Does a stack of three dielectric layers reflect at every angle up to 60°?

An infinite stack of period 1 has thicknesses d = 0.2, 0.3 and 0.5 and permittivities ε = 12.5, 5 and 4. Let ν be the period over the vacuum wavelength, and λ = (2πν)². Light that has angle θ in vacuum obeys −(p u′)′ = λ w u, with p = 1 and w = ε − sin²θ for TE waves, or p = 1/ε and w = 1 − sin²θ/ε for TM waves. The first gap runs from ν₁ to ν₂. Is any frequency in it for both polarizations and all θ ≤ 60°?

Bounds are rounded outwards (lower ones down, upper ones up). Percentages come from the printed numbers.

As θ grows w falls, so by min–max every edge rises, and only ν₂ at 0° and ν₁ at 60° matter. At 0° the two polarizations have the same bands, so start there with TE. The edges are the two lowest antiperiodic eigenvalues λⱼ = 1/xⱼ, and by Hadamard's theorem the period's transfer matrix has (2 + tr T)/4 = Π(1 − λxⱼ). A layer with r = d/p, m = wd and φ² = λrm multiplies (u, pu′) by [[cos φ, r sin φ/φ], [−λm sin φ/φ, cos φ]]. The running product T is a power series with exact rational coefficients, shown here cut short and rounded:

through layer | r | m | T₁₁ | T₁₂ | T₂₁ | T₂₂
1 | 0.2 | 2.5 | 1 − 0.25λ + 0.010417λ² | 0.2 − 0.016667λ | −2.5λ + 0.20833λ² | 1 − 0.25λ + 0.010417λ²
2 | 0.3 | 1.5 | 1 − 1.225λ + 0.19385λ² | 0.5 − 0.15917λ | −4λ + 1.2583λ² | 1 − 0.775λ + 0.12260λ²
3 | 0.5 | 2 | 1 − 3.725λ + 1.8105λ² | 1 − 0.88λ | −6λ + 6.0417λ² | 1 − 2.275λ + 1.0368λ²

The full, unrounded product has
(2 + tr T)/4 ≈ 1 − 1.5 λ + 0.71182292 λ² − 0.13430885 λ³ + 0.013563883 λ⁴ − 0.00085221542 λ⁵ + …

The xⱼ are the Green's operator's eigenvalues, all positive, and Newton's identities give its traces sₙ = Σ xⱼⁿ:
s₁ = Σr Σm/4 = 1×6/4 = 1.5
s₂ ≈ 1.5 s₁ − 0.71182292 × 2 ≈ 0.82635416
s₃ ≈ 1.5 s₂ − 0.71182292 s₁ + 0.13430885 × 3 ≈ 0.57472341
s₄ ≈ 1.5 s₃ − 0.71182292 s₂ + 0.13430885 s₁ − 0.013563883 × 4 ≈ 0.42107503
s₅ ≈ 1.5 s₄ − 0.71182292 s₃ + 0.13430885 s₂ − 0.013563883 s₁ + 0.00085221542 × 5 ≈ 0.31741318

Since x₁ ≤ s₁, ν₁ ≥ 0.129 (Lyapunov, Krein). The ratio sₙ/sₙ₋₁ bounds x₁ from below, being a weighted mean of the xⱼ. Likewise the roots of (s₃ − xs₂)(s₅ − xs₄) = (s₄ − xs₃)² are Ritz values, and bound x₁ and x₂ from below. From these s₂ to s₅, x² − 1.149796x + 0.2901175 ≈ 0, so x₁ ≥ 0.77587 and x₂ ≥ 0.373. Each leaves less of s₅ for the other: x₁⁵ + x₂⁵ ≤ s₅, with x₂ ≤ x₁, gives x₁ ≤ 0.79128 and x₂ ≤ 0.516. The exact traces confirm all four. Without rounding, in terms of ν = 1/(2π√x), and ending at other traces, against a true gap of about 0.058718 (uncertified, from the roots of 2 + tr T):

last trace | ν₁ | ν₂ | share of the gap proved
1 | ≥ 0.129 | ≥ 0.183 | none
2 | [0.166, 0.215] | ≥ 0.198 | none
3 | [0.174, 0.191] | ≥ 0.202 | 18.7%
4 | [0.1773, 0.1849] | [0.207, 0.437] | 37.6%
5 | [0.1789, 0.1807] | [0.221, 0.261] | 68.6%
6 | [0.17946, 0.17965] | [0.2342, 0.2412] | 92.9%
7 | [0.179529, 0.179545] | [0.2376, 0.2387] | 98.9%
8 | [0.1795344, 0.1795357] | [0.23816, 0.23831] | 99.8%
9 | [0.1795348, 0.1795350] | [0.238239, 0.238262] | 99.98%

For TM at 60°:

through layer | r | m | T₁₁ | T₁₂ | T₂₁ | T₂₂
1 | 2.5 | 0.188 | 1 − 0.235λ + 0.0092042λ² | 2.5 − 0.19583λ | −0.188λ + 0.014727λ² | 1 − 0.235λ + 0.0092042λ²
2 | 1.5 | 0.255 | 1 − 0.70825λ + 0.10031λ² | 4 − 1.1221λ | −0.443λ + 0.12686λ² | 1 − 1.0638λ + 0.15082λ²
3 | 2 | 0.40625 | 1 − 2.0005λ + 0.78925λ² | 6 − 5.1454λ | −0.84925λ + 0.64957λ² | 1 − 3.095λ + 1.2864λ²

The full, unrounded product has
(2 + tr T)/4 ≈ 1 − 1.273875 λ + 0.5189063 λ² − 0.08418052 λ³ + 0.007312013 λ⁴ − 0.0003951664 λ⁵ + …

s₁ = Σr Σm/4 = 6×0.84925/4 = 1.273875
s₂ ≈ 1.273875 s₁ − 0.5189063 × 2 ≈ 0.5849449
s₃ ≈ 1.273875 s₂ − 0.5189063 s₁ + 0.08418052 × 3 ≈ 0.3366665
s₄ ≈ 1.273875 s₃ − 0.5189063 s₂ + 0.08418052 s₁ − 0.007312013 × 4 ≈ 0.2033269
s₅ ≈ 1.273875 s₄ − 0.5189063 s₃ + 0.08418052 s₂ − 0.007312013 s₁ + 0.0003951664 × 5 ≈ 0.1262169

From these s₂ to s₅, x² − 0.961700x + 0.205909 ≈ 0, so x₁ ≥ 0.63993 and x₂ ≥ 0.321. Then x₁ ≤ 0.65743 and x₂ ≤ 0.453. The exact traces confirm all four. Without rounding, in terms of ν = 1/(2π√x), and ending at other traces, against a true gap of about 0.0567896:

last trace | ν₁ | ν₂ | share of the gap proved
1 | ≥ 0.141 | ≥ 0.199 | none
2 | [0.181, 0.235] | ≥ 0.216 | none
3 | [0.190, 0.210] | ≥ 0.219 | 15.8%
4 | [0.1942, 0.2038] | [0.224, 0.490] | 35.6%
5 | [0.1962, 0.1990] | [0.236, 0.281] | 65.2%
6 | [0.19714, 0.19745] | [0.2496, 0.2575] | 91.8%
7 | [0.197249, 0.197275] | [0.2533, 0.2546] | 98.7%
8 | [0.1972582, 0.1972605] | [0.25395, 0.25412] | 99.8%
9 | [0.1972590, 0.1972593] | [0.254035, 0.254058] | 99.98%

So ν₁ at 60° lies in [0.1972590, 0.1972593] for TM, and nine traces likewise put it in [0.18869, 0.18870] for TE, against [0.238239, 0.238262] for ν₂ at 0°. Hence 0.1972593 < ν < 0.238239 is in the gap throughout, which is 70% of the gap proved at 0°.